Sum-rule bounds on the polarizability of HBPH

HBPH is linear, in the order H–B–P–H′ along z. It has B–H = 1.18 Å, B–P = 1.64 Å and P–H′ = 1.39 Å. Ĥ is the Coulomb Hamiltonian of 8 electrons (14 more are frozen) in 8 orbitals: 6σ² 7σ² 2π⁴ of Hartree–Fock (RHF) in aug-cc-pVDZ, and the 4 virtual combinations spanning their coupled response to an electric field along z. Its rounded integrals define a finite-basis problem, not the continuum one. Energies are in Eh, with totals counted from E(RHF) = −366.476 Eh. The Fock levels are 6σ −0.664 (31% on B), 7σ −0.577 (38% on B), 2π −0.341 (70% on P), v₁ 0.083, v₂ 0.151 and v₃ 0.285. Percentages are uncertified weights of orbitals on atoms and, below, of vectors in excitations i → a of the RHF determinant (only the largest are listed).

ψ is the lowest of 492 ¹A₁ states (in C₂v). An excited state n, at ω above it, has strength s = |⟨n|Z|ψ⟩|², where Z sums the electrons' coordinates. Bound α_zz = 2Σs/ω in atomic units, from the sums m_k = Σsωᵏ, which are expectation values in ψ, and a sharp floor under ω. Bounds are rounded outwards. Widths are taken from the printed bounds; other table entries, intermediate steps and diagnostics use unrounded values.

Z takes ψ into 491 excited ¹A₁ states, as 55% 2π → v₁, 25% 7σ → v₂ and 5.7% 6σ → v₃. The lowest (98% 2π → v₁) has ω ≥ Δ = 0.200. Both ψ and Δ come from an untimed diagonalization, and are then verified. The sums are m₀ = 10.9200, m₁ = 4.36768, m₂ = 1.87701 and m₃ = 0.880704. Putting every ω at Δ gives Unsöld's α_zz ≤ 2m₀/Δ = 21.840/0.200 ≈ 110. The mean is a₁ = m₁/m₀ = 0.39997, so by convexity α_zz ≥ 21.840/0.39997 ≈ 54.6. With the variance b₁² = m₂/m₀ − a₁² ≈ 0.01191, the worst case is a 2×2 matrix with elements a₁, b₁ and a* that has one level at Δ. That needs a* = 0.200 + 0.01191/(0.39997 − 0.200) ≈ 0.2596, so α_zz ≤ 21.840/(0.39997 − 0.01191/0.2596) ≈ 61.7. From m₃ the true element is a₂ ≈ 0.5991, and 21.840/(0.39997 − 0.01191/0.5991) ≈ 57.4 is a lower bound again. In general the sums through m_2k fix k Lanczos steps, and α_zz = 2m₀/(a₁ − b₁²/(a₂ − b₂²/…)). As the derivatives of 1/ω alternate in sign, this is too low when cut off after a_k (Gauss), and too high when closed by the a* that puts a pole at Δ (Radau):
k | a_k | b_k | a* | α_zz ≥ | ≤ | width/middle
1 | 0.4000 | 0.1091 | 0.2596 | 54.6 | 61.7 | 12%
2 | 0.5991 | 0.3458 | 0.5522 | 57.4 | 59.3 | 3.3%
3 | 1.385 | 0.5981 | 0.6294 | 57.97 | 58.45 | 0.82%
4 | 1.867 | 0.6855 | 0.5798 | 58.07 | 58.18 | 0.19%
5 | 1.941 | 0.8317 | 0.7080 | 58.088 | 58.116 | 0.048%
6 | 2.043 | 0.8704 | 0.7676 | 58.0936 | 58.1010 | 0.013%

The 6 steps take 2 ms. At k = 2, Gauss puts the rounded strengths 9.14 at 0.352 and 1.78 at 0.647, and Radau 1.44 at 0.200, 9.24 at 0.417 and 0.24 at 0.934. The uncertified spectrum's main lines are 5.69 at 0.309 (92% 2π → v₁), 3.90 at 0.468 (82% 7σ → v₂) and 1.06 at 0.555 (70% 6σ → v₂). Radau's pole at Δ gives 24% of its bound, but that level is dark. The upper side has 64% of the unrounded slack. The oscillator strengths sum to 2m₁ = 8.74, against 8 active electrons, and Kirkwood's continuum formula 4m₀²/8 = 59.62 is no lower bound here: it exceeds the upper one.

For comparison, coupled Hartree–Fock with all electrons and all of aug-cc-pVDZ gives α_zz = 61.5 (uncertified). At a frequency ν < 0.200, 2/ω becomes 1/(ω − ν) + 1/(ω + ν). At k = 6, the ν² coefficient of α_zz lies in [475.5, 477.4], and α_zz(ν) in:
ν | k = 1 | k = 2 | k = 6
0.06 | [55.8, 64.8] | [59.0, 61.6] | [59.864, 59.881]
0.12 | [60.0, 78.5] | [64.4, 71.4] | [66.009, 66.093]
0.18 | [68.4, 175.2] | [76.3, 130.7] | [80.3, 81.8]

Changing B–P from 1.64 Å, with new orbitals:
B–P | Δ | m₀ | a₁ | b₁ | α_zz at k = 1 | at k = 6
1.40 Å | 0.242 | 9.811 | 0.4267 | 0.0930 | [45.9, 49.5] | [47.7505, 47.7536]
1.90 Å | 0.163 | 12.10 | 0.3740 | 0.123 | [64.7, 78.3] | [70.986, 71.002]
2.20 Å | 0.126 | 13.03 | 0.3425 | 0.144 | [76.0, 104.6] | [87.706, 87.738]

So α_zz rises at each step from 1.40 Å to 2.20 Å.